How the window between the bounds grows with the basis

Example 1: dichlorine monoxide

Dichlorine monoxide (Cl₂O, SMILES ClOCl, with its heavy atoms numbered from the left). Its nuclei are fixed at these points, in Å:
Cl1 0 −1.425 0.174
O 0 0 −0.738
Cl3 0 1.425 0.174
We keep 20 electrons in the localized RHF orbitals of each of several basis sets, and freeze 22 core electrons.

In each case H is the Hamiltonian in those orbitals, defined by its integrals rounded to doubles, and E₀ is its lowest singlet energy, in that finite basis and not the continuum. Energies are in millihartree, measured from that case's Hartree–Fock energy as printed. Hartree–Fock means the solution that our iterations reach, which need not be the lowest. Bounds are proved, rounding errors included, and other numbers are only computed. The bounds are rounded outwards, and the windows between them come from the printed numbers, as do percentages. A solve can stop short of its optimum, usually by under 0.1 millihartree, so two solves of the same program can differ slightly.

A lower bound L comes from a semidefinite program that writes H − L as a sum of squares, plus terms that vanish at this electron number and spin. The P, Q and G conditions supply the squares O†O in which O is a sum of terms a_p a_q (P), of terms a†_p a†_q (Q), or of terms a†_p a_q and a constant (G). The T2′ condition supplies (C + u)†(C + u) + (C + v)(C + v)†, whose three-body parts cancel. Here C is a sum of cubic terms a†_p a_q a_r, and u and v are sums of single annihilators. We use the doublet part of T2′, in which C has spin ½ and is a sum of terms E_pq a_r, where E_pq = a†_p↑ a_q↑ + a†_p↓ a_q↓. The dual program minimizes the energy over one- and two-electron density matrices that give the vanishing terms a zero mean and no allowed square a negative one. No real state need have these relaxed density matrices. A square's mean is a quadratic form in its coefficients, so each condition says that this form's matrix has no negative eigenvalue. To write it, we normal-order the terms with respect to Hartree–Fock, and count distinct products of spin-orbital operators as orthonormal.

In the tables of lower bounds, each row adds its own conditions to P, Q and G. Some rows restrict the index triples pqr of C, but not u and v. Occupied means filled in Hartree–Fock, and outer orbitals are the empty ones beyond the valence shells. Before the bound comes the lowest eigenvalue of the added matrix at the relaxed density matrices of P, Q and G, in thousandths. A negative eigenvalue is a violation, and any above −0.05 is shown as 0.

Upper bounds come from selected-CI trial states of up to about 2 million determinants. For each state we try two or more choices of orbitals and starting point, suggested by a rough solve with T2′ in full, and keep the most promising. The number in brackets after each upper bound is the state's second-order perturbation correction, which estimates how far the bound is from the truth, unless the search has missed a lower state. Where a second-order correction has too many terms to sum, we estimate it from a random sample of them. After the rough solve, each solve starts near the trial state's density matrices or from an earlier solution, so a relaxed value that hardly affects the lower bound can stay too close to the trial state's. To gauge the correlation, we look at some of the strongest pair excitations, which move both electrons of a filled orbital i to an empty one a. Each couples to Hartree–Fock by K = (ia|ia) and lies Δ above it, so mixing in that one alone changes the energy by Δ/2 − √(Δ²/4 + K²).

STO-3G has 12 orbitals. They are 10 filled and 2 empty valence, and the Hartree–Fock energy is −982.88158 hartree.
Pair excitations: σ(O–Cl3) → σ*(O–Cl3) has K = 180 and Δ = 1316, which give −24.2; s(O) → σ*(Cl1–O) has K = 72 and Δ = 1924, which give −2.7.
The trial state has 0.161 electrons in the empty orbitals, and gives E₀ ≤ −92.21 (0.00).
conditions | T2′ triples | lowest eigenvalue | E₀ ≥ | window | electrons in empty orbitals
P, Q and G alone | 0 | – | −97.00 | 4.79 | 0.177
T2′ with q and r occupied | 1200 | −2.5 | −95.99 | 3.78 | 0.178
T2′ with at least two indices occupied | 1600 | −4.9 | −93.90 | 1.69 | 0.170
T2′ in full | 1728 | −8.1 | −92.47 | 0.26 | 0.162

6-31G has 24 orbitals. They are 10 filled, 2 empty valence and 12 outer, and the Hartree–Fock energy is −993.59103 hartree.
Pair excitations: σ(Cl1–O) → σ*(Cl1–O) has K = 173 and Δ = 1313, which give −22.4; px(O) → outer px(O) has K = 153 and Δ = 2610, which give −8.9.
The trial state has 0.252 electrons in the empty orbitals, and gives E₀ ≤ −238.99 (−0.68).
conditions | T2′ triples | lowest eigenvalue | E₀ ≥ | window | electrons in empty orbitals
P, Q and G alone | 0 | – | −302.36 | 63.37 | 0.397
T2′ with q and r occupied | 2400 | −14.9 | −282.42 | 43.43 | 0.400
T2′ with at least two indices occupied | 5200 | −21.8 | −270.39 | 31.40 | 0.380
T2′ with no outer index | 1728 | −14.3 | −297.94 | 58.95 | 0.381
T2′ in full | 13824 | −28.7 | −241.64 | 2.65 | 0.265

6-31+G has 36 orbitals. They are 10 filled, 2 empty valence and 24 outer, and the Hartree–Fock energy is −993.59600 hartree.
Pair excitations: σ(O–Cl3) → σ*(O–Cl3) has K = 173 and Δ = 1317, which give −22.3; px(O) → outer px(O) has K = 86 and Δ = 1796, which give −4.1.
The trial state has 0.259 electrons in the empty orbitals, and gives E₀ ≤ −244.99 (−2.2).
conditions | T2′ triples | lowest eigenvalue | E₀ ≥ | window | electrons in empty orbitals
P, Q and G alone | 0 | – | −312.76 | 67.77 | 0.419
T2′ with q and r occupied | 3600 | −15.4 | −293.44 | 48.45 | 0.428
T2′ with at least two indices occupied | 8800 | −22.5 | −281.53 | 36.54 | 0.408
T2′ with no outer index | 1728 | −13.9 | −308.75 | 63.76 | 0.404
T2′ in full | 46656 | −29.5 | −249.23 | 4.24 | 0.278

cc-pVDZ has 39 orbitals. They are 10 filled, 2 empty valence and 27 outer, and the Hartree–Fock energy is −993.71362 hartree.
Pair excitations: σ(O–Cl3) → σ*(O–Cl3) has K = 169 and Δ = 1352, which give −20.8; px(O) → outer px(O) has K = 154 and Δ = 2751, which give −8.6.
The trial state has 0.372 electrons in the empty orbitals, and gives E₀ ≤ −489.61 (−13.5).
conditions | T2′ triples | lowest eigenvalue | E₀ ≥ | window | electrons in empty orbitals
P, Q and G alone | 0 | – | −683.70 | 194.09 | 0.757
T2′ with q and r occupied | 3900 | −15.2 | −622.42 | 132.81 | 0.853
T2′ with at least two indices occupied | 9700 | −28.3 | −598.08 | 108.47 | 0.776
T2′ with no outer index | 1728 | −15.7 | −678.79 | 189.18 | 0.726
T2′ in full | 59319 | −53.9 | −509.35 | 19.74 | 0.440

6-311G has 44 orbitals. They are 10 filled, 2 empty valence and 32 outer, and the Hartree–Fock energy is −993.66196 hartree.
Pair excitations: σ(O–Cl3) → σ*(O–Cl3) has K = 173 and Δ = 1314, which give −22.4; px(O) → outer px′(O) has K = 171 and Δ = 9853, which give −3.0.
The trial state has 0.252 electrons in the empty orbitals, and gives E₀ ≤ −267.54 (−3.2).
conditions | T2′ triples | lowest eigenvalue | E₀ ≥ | window | electrons in empty orbitals
P, Q and G alone | 0 | – | −341.47 | 73.93 | 0.414
T2′ with q and r occupied | 4400 | −13.8 | −320.67 | 53.13 | 0.423
T2′ with at least two indices occupied | 11200 | −21.4 | −308.78 | 41.24 | 0.402
T2′ with no outer index | 1728 | −14.1 | −337.22 | 69.68 | 0.396
T2′ in full | 85184 | −28.7 | −272.72 | 5.18 | 0.272

aug-cc-pVDZ has 66 orbitals. They are 10 filled, 2 empty valence and 54 outer, and the Hartree–Fock energy is −993.73023 hartree.
Pair excitations: σ(Cl1–O) → σ*(Cl1–O) has K = 168 and Δ = 1361, which give −20.4; p(Cl1) → outer dz²(Cl1) has K = 90 and Δ = 1871, which give −4.3.
The trial state has 0.384 electrons in the empty orbitals, and gives E₀ ≤ −512.79 (−27.9).
conditions | T2′ triples | lowest eigenvalue | E₀ ≥ | window | electrons in empty orbitals
P, Q and G alone | 0 | – | −740.54 | 227.75 | 0.862
T2′ with q and r occupied | 6600 | −17.0 | −685.03 | 172.24 | 0.974
T2′ with at least two indices occupied | 17800 | −32.3 | −661.14 | 148.35 | 0.907
T2′ with no outer index | 1728 | −15.5 | −736.65 | 223.86 | 0.838
T2′ in full | 287496 | −59.6 | −554.29 | 41.50 | 0.509

Last, some of the windows as shares of the correlation energy, which we estimate as the trial energy plus its second-order correction. The Hartree–Fock solution that we measure it from is the one that our iterations reach, and need not be the lowest.
basis | electrons | orbitals | correlation energy | P, Q and G alone | T2′ with at least two indices occupied | T2′ in full
STO-3G | 20 | 12 | −92.21 | 5.2% | 1.8% | 0.3%
6-31G | 20 | 24 | −239.67 | 26% | 13% | 1.1%
6-31+G | 20 | 36 | −247.19 | 27% | 15% | 1.7%
cc-pVDZ | 20 | 39 | −503.11 | 39% | 22% | 3.9%
6-311G | 20 | 44 | −270.74 | 27% | 15% | 1.9%
aug-cc-pVDZ | 20 | 66 | −540.69 | 42% | 27% | 7.7%
By that estimate, most of the narrowest window is due to the lower bound for STO-3G and 6-31G, and to the trial state for cc-pVDZ, 6-311G and aug-cc-pVDZ.

Example 2: dichlorosilylene with its Cl1–Si–Cl3 angle at 105°

The definitions and methods carry over from above, with every symbol now referring to this example.

Dichlorosilylene (Cl₂Si, SMILES Cl[Si]Cl, with its heavy atoms numbered from the left), with its Cl1–Si–Cl3 angle set to 105°. Its nuclei are fixed at these points, in Å:
Cl1 0 −1.628 0.364
Si 0 0 −0.885
Cl3 0 1.628 0.364
We keep 18 electrons in the localized RHF orbitals of each of several basis sets, and freeze 30 core electrons.

Energies are in millihartree, measured from that case's Hartree–Fock energy as printed.

STO-3G has 12 orbitals. They are 9 filled and 3 empty valence, and the Hartree–Fock energy is −1194.84056 hartree.
Pair excitations: s(Si) → px(Si) has K = 87 and Δ = 617, which give −12.0; σ(Cl1–Si) → σ*(Cl1–Si) has K = 82 and Δ = 1633, which give −4.1.
The trial state has 0.118 electrons in the empty orbitals, and gives E₀ ≤ −52.82 (0.00).
conditions | T2′ triples | lowest eigenvalue | E₀ ≥ | window | electrons in empty orbitals
P, Q and G alone | 0 | – | −58.77 | 5.95 | 0.146
T2′ with p empty and q and r occupied, or the reverse | 324 | −4.3 | −57.27 | 4.45 | 0.147
T2′ with at least one index occupied | 1701 | −11.7 | −53.03 | 0.21 | 0.120
T2′ in full | 1728 | −12.1 | −52.98 | 0.16 | 0.119

6-31+G has 36 orbitals. They are 9 filled, 3 empty valence and 24 outer, and the Hartree–Fock energy is −1207.85315 hartree.
Pair excitations: s(Si) → px(Si) has K = 71 and Δ = 537, which give −9.2; σ(Si–Cl3) → σ*(Si–Cl3) has K = 80 and Δ = 1485, which give −4.3.
The trial state has 0.225 electrons in the empty orbitals, and gives E₀ ≤ −149.36 (−1.3).
conditions | T2′ triples | lowest eigenvalue | E₀ ≥ | window | electrons in empty orbitals
P, Q and G alone | 0 | – | −198.96 | 49.60 | 0.347
T2′ with p empty and q and r occupied, or the reverse | 8748 | −18.3 | −180.41 | 31.05 | 0.364
T2′ with at least one index occupied | 26973 | −35.6 | −153.63 | 4.27 | 0.252
T2′ with no outer index | 1728 | −16.6 | −193.00 | 43.64 | 0.330
T2′ in full | 46656 | −36.1 | −152.09 | 2.73 | 0.242

cc-pVDZ has 39 orbitals. They are 9 filled, 3 empty valence and 27 outer, and the Hartree–Fock energy is −1208.00475 hartree.
Pair excitations: s(Si) → px(Si) has K = 73 and Δ = 539, which give −9.7; σ(Cl1–Si) → σ*(Cl1–Si) has K = 75 and Δ = 1550, which give −3.6.
The trial state has 0.360 electrons in the empty orbitals, and gives E₀ ≤ −374.64 (−13.3).
conditions | T2′ triples | lowest eigenvalue | E₀ ≥ | window | electrons in empty orbitals
P, Q and G alone | 0 | – | −520.60 | 145.96 | 0.635
T2′ with p empty and q and r occupied, or the reverse | 10530 | −30.1 | −467.59 | 92.95 | 0.696
T2′ with at least one index occupied | 32319 | −55.3 | −399.38 | 24.74 | 0.465
T2′ with no outer index | 1728 | −19.2 | −516.60 | 141.96 | 0.625
T2′ in full | 59319 | −56.3 | −393.50 | 18.86 | 0.436

6-311G has 48 orbitals. They are 9 filled, 3 empty valence and 36 outer, and the Hartree–Fock energy is −1207.92002 hartree.
Pair excitations: s(Si) → px(Si) has K = 70 and Δ = 537, which give −9.0; σ(Cl1–Si) → σ*(Cl1–Si) has K = 80 and Δ = 1485, which give −4.3.
The trial state has 0.220 electrons in the empty orbitals, and gives E₀ ≤ −166.20 (−2.2).
conditions | T2′ triples | lowest eigenvalue | E₀ ≥ | window | electrons in empty orbitals
P, Q and G alone | 0 | – | −220.16 | 53.96 | 0.344
T2′ with p empty and q and r occupied, or the reverse | 16848 | −17.2 | −201.08 | 34.88 | 0.364
T2′ with at least one index occupied | 51273 | −34.1 | −171.94 | 5.74 | 0.250
T2′ with no outer index | 1728 | −16.4 | −214.18 | 47.98 | 0.327
T2′ in full | 110592 | −34.6 | −169.75 | 3.55 | 0.239

aug-cc-pVDZ has 66 orbitals. They are 9 filled, 3 empty valence and 54 outer, and the Hartree–Fock energy is −1208.01209 hartree.
Pair excitations: s(Si) → px(Si) has K = 73 and Δ = 540, which give −9.7; p(Cl1) → outer dz²(Cl1) has K = 82 and Δ = 1770, which give −3.8.
The trial state has 0.375 electrons in the empty orbitals, and gives E₀ ≤ −392.81 (−20.6).
conditions | T2′ triples | lowest eigenvalue | E₀ ≥ | window | electrons in empty orbitals
P, Q and G alone | 0 | – | −553.10 | 160.29 | 0.703
T2′ with p empty and q and r occupied, or the reverse | 33858 | −30.6 | −504.31 | 111.50 | 0.757
T2′ with at least one index occupied | 102303 | −55.3 | −431.88 | 39.07 | 0.528
T2′ with no outer index | 1728 | −18.9 | −550.07 | 157.26 | 0.696
T2′ in full | 287496 | −56.4 | −424.38 | 31.57 | 0.490

Last, some of the windows as shares of the correlation energy, which we estimate as the trial energy plus its second-order correction. The Hartree–Fock solution that we measure it from is the one that our iterations reach, and need not be the lowest.
basis | electrons | orbitals | correlation energy | P, Q and G alone | T2′ with at least one index occupied | T2′ in full
STO-3G | 18 | 12 | −52.82 | 11% | 0.4% | 0.3%
6-31+G | 18 | 36 | −150.66 | 33% | 2.8% | 1.8%
cc-pVDZ | 18 | 39 | −387.94 | 38% | 6.4% | 4.9%
6-311G | 18 | 48 | −168.40 | 32% | 3.4% | 2.1%
aug-cc-pVDZ | 18 | 66 | −413.41 | 39% | 9.5% | 7.6%
By that estimate, most of the narrowest window is due to the lower bound for STO-3G, and to the trial state for cc-pVDZ, 6-311G and aug-cc-pVDZ.

Example 3: thionitrous acid with its S–N bond stretched to 1.90 Å

The definitions and methods carry over from above, with every symbol now referring to this example.

Thionitrous acid (HNOS, SMILES SN=O), with its S–N bond stretched from 1.68 to 1.90 Å. Its nuclei are fixed at these points, in Å:
S 0.201 −1.048 0
N −0.525 0.708 0
O 0.186 1.673 0
H −1.031 −1.575 0
We keep 18 electrons in the localized RHF orbitals of each of several basis sets, and freeze 14 core electrons.

Energies are in millihartree, measured from that case's Hartree–Fock energy as printed.

STO-3G has 13 orbitals. They are 9 filled and 4 empty valence, and the Hartree–Fock energy is −521.24425 hartree.
Pair excitations: πz(N–O) → πz*(N–O) has K = 213 and Δ = 735, which give −57.3; σ(S–N) → σ*(S–N) has K = 160 and Δ = 1149, which give −21.9.
The trial state has 0.355 electrons in the empty orbitals, and gives E₀ ≤ −200.65 (−0.02).
conditions | T2′ triples | lowest eigenvalue | E₀ ≥ | window | electrons in empty orbitals
P, Q and G alone | 0 | – | −230.81 | 30.16 | 0.471
T2′ with a repeated index | 481 | −10.0 | −224.57 | 23.92 | 0.449
T2′ with q and r occupied | 1053 | −16.4 | −222.80 | 22.15 | 0.465
T2′ with p occupied | 1521 | −13.1 | −213.84 | 13.19 | 0.435
T2′ with q or r occupied | 1989 | −22.6 | −206.89 | 6.24 | 0.405
T2′ in full | 2197 | −29.6 | −203.01 | 2.36 | 0.373

6-31G has 26 orbitals. They are 9 filled, 4 empty valence and 13 outer, and the Hartree–Fock energy is −527.17572 hartree.
Pair excitations: πz(N–O) → πz*(N–O) has K = 188 and Δ = 751, which give −44.4; σ(S–N) → σ*(S–N) has K = 152 and Δ = 1069, which give −21.2.
The trial state has 0.423 electrons in the empty orbitals, and gives E₀ ≤ −342.51 (−2.5).
conditions | T2′ triples | lowest eigenvalue | E₀ ≥ | window | electrons in empty orbitals
P, Q and G alone | 0 | – | −445.25 | 102.74 | 0.690
T2′ with a repeated index | 1976 | −13.5 | −433.41 | 90.90 | 0.661
T2′ with q and r occupied | 2106 | −29.3 | −421.73 | 79.22 | 0.724
T2′ with p occupied | 6084 | −35.5 | −398.00 | 55.49 | 0.656
T2′ with q or r occupied | 10062 | −40.0 | −366.79 | 24.28 | 0.556
T2′ in full | 17576 | −46.1 | −349.71 | 7.20 | 0.472

6-31+G has 38 orbitals. They are 9 filled, 4 empty valence and 25 outer, and the Hartree–Fock energy is −527.18219 hartree.
Pair excitations: πz(N–O) → πz*(N–O) has K = 187 and Δ = 752, which give −43.9; σ(S–N) → σ*(S–N) has K = 152 and Δ = 1073, which give −21.1.
The trial state has 0.421 electrons in the empty orbitals, and gives E₀ ≤ −346.41 (−6.4).
conditions | T2′ triples | lowest eigenvalue | E₀ ≥ | window | electrons in empty orbitals
P, Q and G alone | 0 | – | −457.76 | 111.35 | 0.727
T2′ with a repeated index | 4256 | −13.2 | −447.49 | 101.08 | 0.699
T2′ with q and r occupied | 3078 | −31.7 | −434.53 | 88.12 | 0.765
T2′ with p occupied | 12996 | −37.7 | −408.78 | 62.37 | 0.689
T2′ with q or r occupied | 22914 | −43.1 | −376.90 | 30.49 | 0.586
T2′ in full | 54872 | −49.1 | −358.09 | 11.68 | 0.494

6-31G* has 41 orbitals. They are 9 filled, 4 empty valence and 28 outer, and the Hartree–Fock energy is −527.27919 hartree.
Pair excitations: πz(N–O) → πz*(N–O) has K = 178 and Δ = 776, which give −38.9; σ(S–N) → σ*(S–N) has K = 149 and Δ = 1090, which give −20.0.
The trial state has 0.450 electrons in the empty orbitals, and gives E₀ ≤ −498.80 (−16.9).
conditions | T2′ triples | lowest eigenvalue | E₀ ≥ | window | electrons in empty orbitals
P, Q and G alone | 0 | – | −696.91 | 198.11 | 0.897
T2′ with a repeated index | 4961 | −14.9 | −682.01 | 183.21 | 0.863
T2′ with q and r occupied | 3321 | −30.5 | −652.87 | 154.07 | 0.991
T2′ with p occupied | 15129 | −45.4 | −632.02 | 133.22 | 0.888
T2′ with q or r occupied | 26937 | −45.0 | −556.09 | 57.29 | 0.710
T2′ in full | 68921 | −55.1 | −525.37 | 26.57 | 0.581

6-311G has 43 orbitals. They are 9 filled, 4 empty valence and 30 outer, and the Hartree–Fock energy is −527.23822 hartree.
Pair excitations: πz(N–O) → πz*(N–O) has K = 188 and Δ = 749, which give −44.5; σ(S–N) → σ*(S–N) has K = 153 and Δ = 1067, which give −21.5.
The trial state has 0.407 electrons in the empty orbitals, and gives E₀ ≤ −362.22 (−4.0).
conditions | T2′ triples | lowest eigenvalue | E₀ ≥ | window | electrons in empty orbitals
P, Q and G alone | 0 | – | −479.25 | 117.03 | 0.717
T2′ with a repeated index | 5461 | −13.4 | −467.84 | 105.62 | 0.687
T2′ with q and r occupied | 3483 | −30.0 | −455.60 | 93.38 | 0.755
T2′ with p occupied | 16641 | −36.9 | −431.51 | 69.29 | 0.683
T2′ with q or r occupied | 29799 | −41.0 | −394.94 | 32.72 | 0.572
T2′ in full | 79507 | −47.2 | −374.99 | 12.77 | 0.482

cc-pVDZ has 44 orbitals. They are 9 filled, 4 empty valence and 31 outer, and the Hartree–Fock energy is −527.31829 hartree.
Pair excitations: πz(N–O) → πz*(N–O) has K = 179 and Δ = 776, which give −39.3; σ(S–N) → σ*(S–N) has K = 149 and Δ = 1085, which give −20.1.
The trial state has 0.451 electrons in the empty orbitals, and gives E₀ ≤ −519.99 (−18.7).
conditions | T2′ triples | lowest eigenvalue | E₀ ≥ | window | electrons in empty orbitals
P, Q and G alone | 0 | – | −723.93 | 203.94 | 0.907
T2′ with a repeated index | 5720 | −14.7 | −709.45 | 189.46 | 0.875
T2′ with q and r occupied | 3564 | −30.5 | −678.93 | 158.94 | 1.004
T2′ with p occupied | 17424 | −46.0 | −659.96 | 139.97 | 0.901
T2′ with q or r occupied | 31284 | −45.1 | −580.07 | 60.08 | 0.719
T2′ in full | 85184 | −55.8 | −548.99 | 29.00 | 0.589

Last, some of the windows as shares of the correlation energy, which we estimate as the trial energy plus its second-order correction. The Hartree–Fock solution that we measure it from is the one that our iterations reach, and need not be the lowest.
basis | electrons | orbitals | correlation energy | P, Q and G alone | T2′ with p occupied | T2′ in full
STO-3G | 18 | 13 | −200.67 | 15% | 6.6% | 1.2%
6-31G | 18 | 26 | −345.01 | 30% | 16% | 2.1%
6-31+G | 18 | 38 | −352.81 | 32% | 18% | 3.3%
6-31G* | 18 | 41 | −515.70 | 38% | 26% | 5.2%
6-311G | 18 | 43 | −366.22 | 32% | 19% | 3.5%
cc-pVDZ | 18 | 44 | −538.69 | 38% | 26% | 5.4%
By that estimate, most of the narrowest window is due to the lower bound for STO-3G, 6-31G and 6-311G, and to the trial state for 6-31G* and cc-pVDZ.